Four protons and four neutrons in the 0g9/2 shell with a delta force: bounds on the lowest I = 0, T = 0 level

Four protons and four neutrons occupy one j = 9/2 orbit, a finite basis of 20 states, as in the simplest model of ⁸⁸Ru on a ⁸⁰Zr core. In MeV,
H = −2 n₀ − 0.52 n₁ − 0.48 n₂ − 0.22 n₃ − 0.25 n₄ − 0.18 n₅ − 0.15 n₆ − 0.2 n₇ − 0.08 n₈ − 0.36 n₉,
where n_J counts the pairs of angular momentum J = 0, …, 9 (isospin 1 for even J, 0 for odd). The pair energies are those of an attractive contact force whose spin-triplet strength is 0.5 times its singlet strength, scaled and rounded. Bound E, the lowest of the 16 levels with total spin I = 0 and isospin T = 0.

Bounds are rounded outwards (lower ones down, upper ones up), and the certificate's collected terms down. Gaps and percentages come from the printed numbers.

⟨H⟩ depends only on the mean n_J ≥ 0, so minimizing it under any conditions that every state obeys bounds E from below. There are 8·7/2 = 28 pairs, so E ≥ 28·(−2) = −56. Written as a sum over pairs, T² fixes Y = n₀ + n₂ + n₄ + n₆ + n₈ at T(T + 1)/2 + 3·8·6/8 = 18. Likewise I² fixes X = 2 n₁ + 6 n₂ + 12 n₃ + 20 n₄ + 30 n₅ + 42 n₆ + 56 n₇ + 72 n₈ + 90 n₉ at I(I + 1) + 8·6·j(j + 1) = 1188. These sum rules give −31.92, at n₀ = 14, n₈ = 4 and n₉ = 10.

The square of the rank-k multipole operator (k = 2, …, 9) can't be negative. Recoupled into pairs, it is G_k = 8 + 2 Σ R_k(J) n_J ≥ 0, with R_k(J) = −10(−1)^J{9/2 9/2 J; 9/2 9/2 k} (a 6j symbol). The isovector one (k ≥ 1) is G′_k = 24 + 2 (Σ_(J even) − 3 Σ_(J odd)) R_k(J) n_J ≥ 0. The SO(5) quasi-spin Casimir gives n₀ = [(8 − v)(18 − v)/4 + t(t + 1)]/10 at seniority v and reduced isospin t. State counting allows (v, t) = (0, 0), (4, 2), (4, 0), (6, 1) and (8, 0), with n₀ = 18/5, 2, 7/5, 4/5 and 0, so n₀ ≤ 18/5.

Of these 18 inequalities the minimum violates ten. Each step imposes the violated one that raises the bound most. Only the closest runners-up are named, and bounds come from the unrounded minima.
1. Imposing n₀ ≤ 18/5 gives E ≥ −16.50, at n₀ = 18/5, n₂ = 624/55, n₈ = 168/55 and n₉ = 10. In its place, G₅ (which was −21) would give −20.23, G₉ (which was −20) would give −21.21 and G₇ (which was −20) would give −22.17.
2. G₉ = 8 − (92378 n₀ − 75582 n₁ + 50388 n₂ − 27132 n₃ + 11628 n₄ − 3876 n₅ + 969 n₆ − 171 n₇ + 19 n₈ − n₉)/46189 is −11.6 there. Imposing G₉ ≥ 0 gives E ≥ −15.10, at n₀ = 18/5, n₁ ≈ 3.75, n₂ ≈ 6.35, n₈ ≈ 8.05 and n₉ ≈ 6.25. In its place, G′₁ (which was −49) would give −15.20, G′₃ (which was −12) would give −15.76 and G₃ (which was −4.2) would give −16.11.
3. G₅ = 8 − (858 n₀ + 338 n₁ − 247 n₂ − 387 n₃ − 17 n₄ + 339 n₅ + 104 n₆ − 376 n₇ + 204 n₈ − 36 n₉)/429 is −1.80 there. Imposing G₅ ≥ 0 gives E ≥ −14.37, at n₀ = 18/5, n₁ ≈ 2.604, n₂ ≈ 5.650, n₃ ≈ 1.882, n₈ ≈ 8.750 and n₉ ≈ 5.514. In its place, G′₉ (which was −8.5) would give −14.64.
4. G₃ = 8 − (6006 n₀ + 4550 n₁ + 2093 n₂ − 555 n₃ − 2429 n₄ − 2709 n₅ − 1120 n₆ + 1568 n₇ + 2940 n₈ − 1764 n₉)/3003 is −12.1 there. Imposing G₃ ≥ 0 gives E ≥ −14.27, at n₀ = 18/5, n₁ ≈ 1.91, n₂ ≈ 3.99, n₃ = 84/83, n₆ ≈ 7.93, n₈ ≈ 2.47 and n₉ ≈ 7.08. In its place, G′₉ (which was −5.5) would give −14.29.
5. G′₁ = 24 − (198 n₀ − 570 n₁ + 174 n₂ − 450 n₃ + 118 n₄ − 234 n₅ + 30 n₆ + 78 n₇ − 90 n₈ + 486 n₉)/99 is −9.5 there. Imposing G′₁ ≥ 0 gives E ≥ −13.73, at n₀ = 18/5, n₁ ≈ 1.71, n₂ ≈ 3.02, n₃ ≈ 1.99, n₆ ≈ 8.11, n₈ ≈ 3.27 and n₉ ≈ 6.30. In its place, G′₂ (which was −7.5) would give −14.24.
6. G₇ = 8 − (43758 n₀ − 5746 n₁ − 21216 n₂ + 11424 n₃ + 11288 n₄ − 19176 n₅ + 12597 n₆ − 4603 n₇ + 927 n₈ − 81 n₉)/21879 is −1.65 there. Imposing G₇ ≥ 0 gives E ≥ −13.63, at n₀ = 18/5, n₁ = 6/5, n₂ ≈ 3.52, n₃ ≈ 1.96, n₅ ≈ 0.786, n₆ ≈ 7.03, n₈ ≈ 3.86 and n₉ ≈ 6.05. In its place, G′₂ (which was −7.7) would give −13.67.
7. G′₂ = 24 + (66 n₀ − 174 n₁ + 43 n₂ − 69 n₃ + n₄ + 57 n₅ − 32 n₆ + 96 n₇ − 12 n₈ − 108 n₉)/33 is −1.3 there. Imposing G′₂ ≥ 0 gives E ≥ −13.63, at n₀ = 18/5, n₁ = 6/5, n₂ ≈ 3.19, n₃ ≈ 1.96, n₄ ≈ 1.59, n₅ ≈ 0.786, n₆ ≈ 4.99, n₈ ≈ 4.63 and n₉ ≈ 6.05.
Now all 18 hold. For a certificate, subtract the conditions with rounded multipliers, collect terms, and give all 28 pairs the lowest coefficient:
H ≥ H − 0.9762 (18/5 − n₀) − 0.06135 G₅ − 0.1464 G₃ − 0.06609 G′₁ − 0.04915 G₇ − 0.002538 G′₂ − 0.2586 (Y − 18) − 0.005811 (X − 1188)
≥ 4.3416 − 0.6415 n₀ − 0.6416 n₁ − 0.6416 n₂ − 0.6416 n₃ − 0.6417 n₄ − 0.6416 n₅ − 0.6417 n₆ − 0.4684 n₇ − 0.6416 n₈ − 0.6416 n₉
≥ 4.3416 − 28·0.6417 ≥ −13.63.
Leaving out one group at a time, the linear program falls to −14.44 without the odd-rank G_k and to −14.27 without the G′_k, and can spare seniority or the even-rank G_k.

Trial states in this sector bound E from above. The one of seniority 0, with n_J ≈ 3.60, 0.55, 1.64, 1.27, 2.95, 2.00, 4.25, 2.73, 5.56, 3.45, gives E ≤ −12.51. One of greatest G₂, with n_J ≈ 2.02, 1.16, 3.52, 1.58, 4.89, 1.12, 1.57, 1.10, 6.01, 5.04, gives E ≤ −10.84. The best I = 0, T = 0 vector in 2,592 determinants (90 ms), with n_J ≈ 3.52, 0.77, 1.92, 1.20, 3.05, 1.72, 4.13, 2.38, 5.37, 3.94, gives E ≤ −12.645. The best vector's excess of 0.985 MeV over −13.63 comes from the certificate's terms (multiplier times value in the unrounded state), led by 0.06609·6.29 for G′₁ (42%), 0.1733·2.38 for n₇ (42%), 0.9762·0.0775 for (18/5 − n₀) (8%) and 0.002538·18.1 for G′₂ (5%).

For O of the form a†a†a† (T1) or a†a†a (T2), the three-body terms of O†O + OO† ≥ 0 cancel, which leaves 49 matrix conditions on the n_J, of size ≤ 10. Step 7 violates 22, above all T2 at rank 5/2 and isospin 1/2. That one implies −33 n₀ − 80 n₁ + 55 n₂ − 3 n₃ + 23 n₄ + 59 n₅ − 6 n₆ + 94 n₇ − 12 n₈ − 25 n₉ ≥ 0, where step 7 has −199, and this cut alone gives −13.37. With all 49, a minimum (uncertified) has n_J ≈ 3.51, 0.79, 1.96, 1.19, 3.07, 1.69, 4.10, 2.33, 5.36, 4.00.
conditions | E ≥ | gap | time
sum rules | −31.92 | 324% | <1 ms
linear program | −13.63 | 17% | 3 ms
+ T1 | −13.55 | 15% | 30 ms
+ T2 | −12.660 | 0.25% | 80 ms
Gaps to the upper bound are shares of the 5.948 MeV of binding below −6.697, the mean energy of all T = 0 states. So −12.660 ≤ E ≤ −12.645 MeV, with the lower bound from the T2 row, whose own certificate isn't printed.

For 8 nucleons and I = 0, each isospin has its own value of Y, and so its own two lower bounds and upper bound:
T | levels | linear program | + T1, T2 | E ≤
0 | 16 | −13.63 | −12.66 | −12.64
1 | 8 | −11.20 | −10.57 | −9.30
2 | 10 | −12.26 | −11.27 | −11.22
3 | 1 | −8.53 | −8.00 | −6.92
4 | 1 | −7.99 | −7.98 | −7.97
This proves that T = 0 lies lowest, by at least 1.37 MeV.